Bosons with frustrated hopping on the chain of linked triangles at filling 1/4

Each site of the infinite chain of linked triangles (each triangle has a base AA and a tip B, and a link joins each base to the next) holds any number of bosons, n = b†b. An A site (2/3 of all) has 1 tip bond, 1 base bond and 1 link bond, and a B site has 2 tip bonds.
H = Σ_tip K_ij + Σ_base K_ij + ¼ Σ_link K_ij + Σ u_i, with K_ij = b_i†b_j + h.c. and u = ¾n(n − 1).
Bound e, the lowest energy per site at mean density ⟨n⟩ = 1/4.

Bounds and percentage ranges are rounded outwards (lower ends down, upper ends up). Gaps and other percentages come from the printed numbers.

Anderson's bound writes H as a sum of overlapping cluster Hamiltonians h, each at least its lowest level. A chemical potential handles the density: replacing u by v = u + 2.12n shifts e by 0.53. Each h conserves N = Σ n, so small N can be diagonalized (levels at or near the minimum are rounded down, to certified floors). For the tail of large N, h is bounded by a sum of one-site floors, since ±K_ij ≤ n_i + n_j.
A tip bond, from A to B, has h = K₁₂ + (4/9)v₁ + ½v₂. On |0, 2⟩, |1, 1⟩, |2, 0⟩ it is [2.87, √2, 0; √2, 901/450, √2; 0, √2, 574/225]. For N = 0…2 the lowest levels are 0, −0.00063, 0.3209. For whole n the floor is (1/3)n² − (88/225)n ≥ 0.1n − 71/450 on A and 0.375n² − 0.315n ≥ 0.1n − 0.04 on B, so h ≥ 0.1N − 89/450, which is at least 0.00222 from N = 2 on.
A base bond has h = K₁₂ + (4/9)(v₁ + v₂). On |0, 2⟩, |1, 1⟩, |2, 0⟩ it is [574/225, √2, 0; √2, 424/225, √2; 0, √2, 574/225]. For N = 0…2 the lowest levels are 0, −0.05778, 0.1902. For whole n the floor is (1/3)n² − (88/225)n ≥ 0.6n − 148/225 on each end, so h ≥ 0.6N − 296/225, which is at least 0.48444 from N = 3 on.
A link bond has 1/4 times the h of a base bond.
So e ≥ −0.53 + 2/3 × (−0.00063) + 1/3 × (−0.05778) + 1/3 × (−0.01445) ≥ −0.5545.

Trial states bound e from above. The best Gutzwiller product of one-site states that was found has probabilities P(0), P(1), … ≈ 0.693, 0.284, 0.022, 0.001, <0.001, … with |⟨b⟩| = 0.56 on A, and 0.910, 0.089, 0.001, <0.001, … with |⟨b⟩| = 0.30 on B; its phases are optimized over a 6-site cell. From its unrounded amplitudes, on-site energy 0.0241 and hopping −0.2923 give e ≤ −0.2682. Products of clusters of 2 sites, holding 1/2 of the tip bonds and 1/2 of the link bonds, give −0.2727. Matrix-product states of bond dimension 2, 4, 8 and 12 give −0.2888, −0.2916, −0.2920 and −0.2920.

In the table, a cluster's bonds first have equal weights within a class, each with its share of its ends. Then each u, n and bond gets its own weight. The chemical potential is optimized for every entry. Sectors up to the listed N (lower for a row's smaller clusters) are certified one by one. A star is all the bonds at one site. A double star is a bond and every bond that touches it. A star's rim is the bonds among its tips. 'With all neighbours' adds every adjacent site, and all bonds among them. An asterisk means that the tail's floor is reached, so a higher N could do better. Gaps from the reweighted bounds to −0.2920 are relative to T = 0.300, the size of the hopping energy in the matrix-product state.
clusters | sites | N ≤ | states in the largest sector | e ≥ (equal) | e ≥ (reweighted) | gap | seconds
bonds | 2, 2, 2 | 24 | 25 | −0.5542 | −0.5428 | 84% | 0.4
pairs of adjacent bonds of one class + base bonds + link bonds | 3, 2, 2 | 5 | 21 | −0.5542 | −0.5428 | 84% | 0.08
triangles + link bonds | 3, 2 | 6 | 28 | −0.3392 | −0.3126 | 6.9% | 0.1
stars | 4, 3 | 6 | 84 | −0.5430 | −0.5422 | 83% | 0.3
stars with their rims | 4, 3 | 12 | 455 | −0.3143 | −0.3053 | 4.4% | 3
triangles with all neighbours | 5 | 15 | 3876 | −0.3376* | −0.2986 | 2.2% | 40
double stars | 4, 5, 6 | 11 | 4368 | −0.4941* | −0.3099* | 6.0% | 39
bonds with all neighbours | 4, 5, 6 | 11 | 4368 | −0.4467* | −0.3098* | 5.9% | 43

For the triangles with all neighbours, leaving the weights of n or of u unoptimized gives −0.2993 or −0.3098. With all weights free, also making equivalent sites agree on every P(n) up to n = 4 adds nothing visible. At the reweighted optimum (−0.2986) the 5-site cluster has N = 1 and 2 with weights 0.52 and 0.48. Thus −0.2986 ≤ e ≤ −0.2920, and the Gutzwiller bound is too high by 7.9% to 11% of T.

With the hopping scaled by s, using reweighted stars with their rims:
s | e ≥ | Gutzwiller e ≤ | its largest |⟨b⟩|
1/4 | −0.0757 | −0.0596 | 0.49
1/2 | −0.1518 | −0.1260 | 0.52
3/4 | −0.2284 | −0.1960 | 0.54
5/4 | −0.3826 | −0.3420 | 0.58
3/2 | −0.4600 | −0.4170 | 0.59
2 | −0.6152 | −0.5695 | 0.61
As e is concave in s, the true hopping energy at s = 1 is at least (−0.6152 + 0.292)/1 = −0.3232 and at most (−0.292 + 0.0757)/0.75 = −0.2884.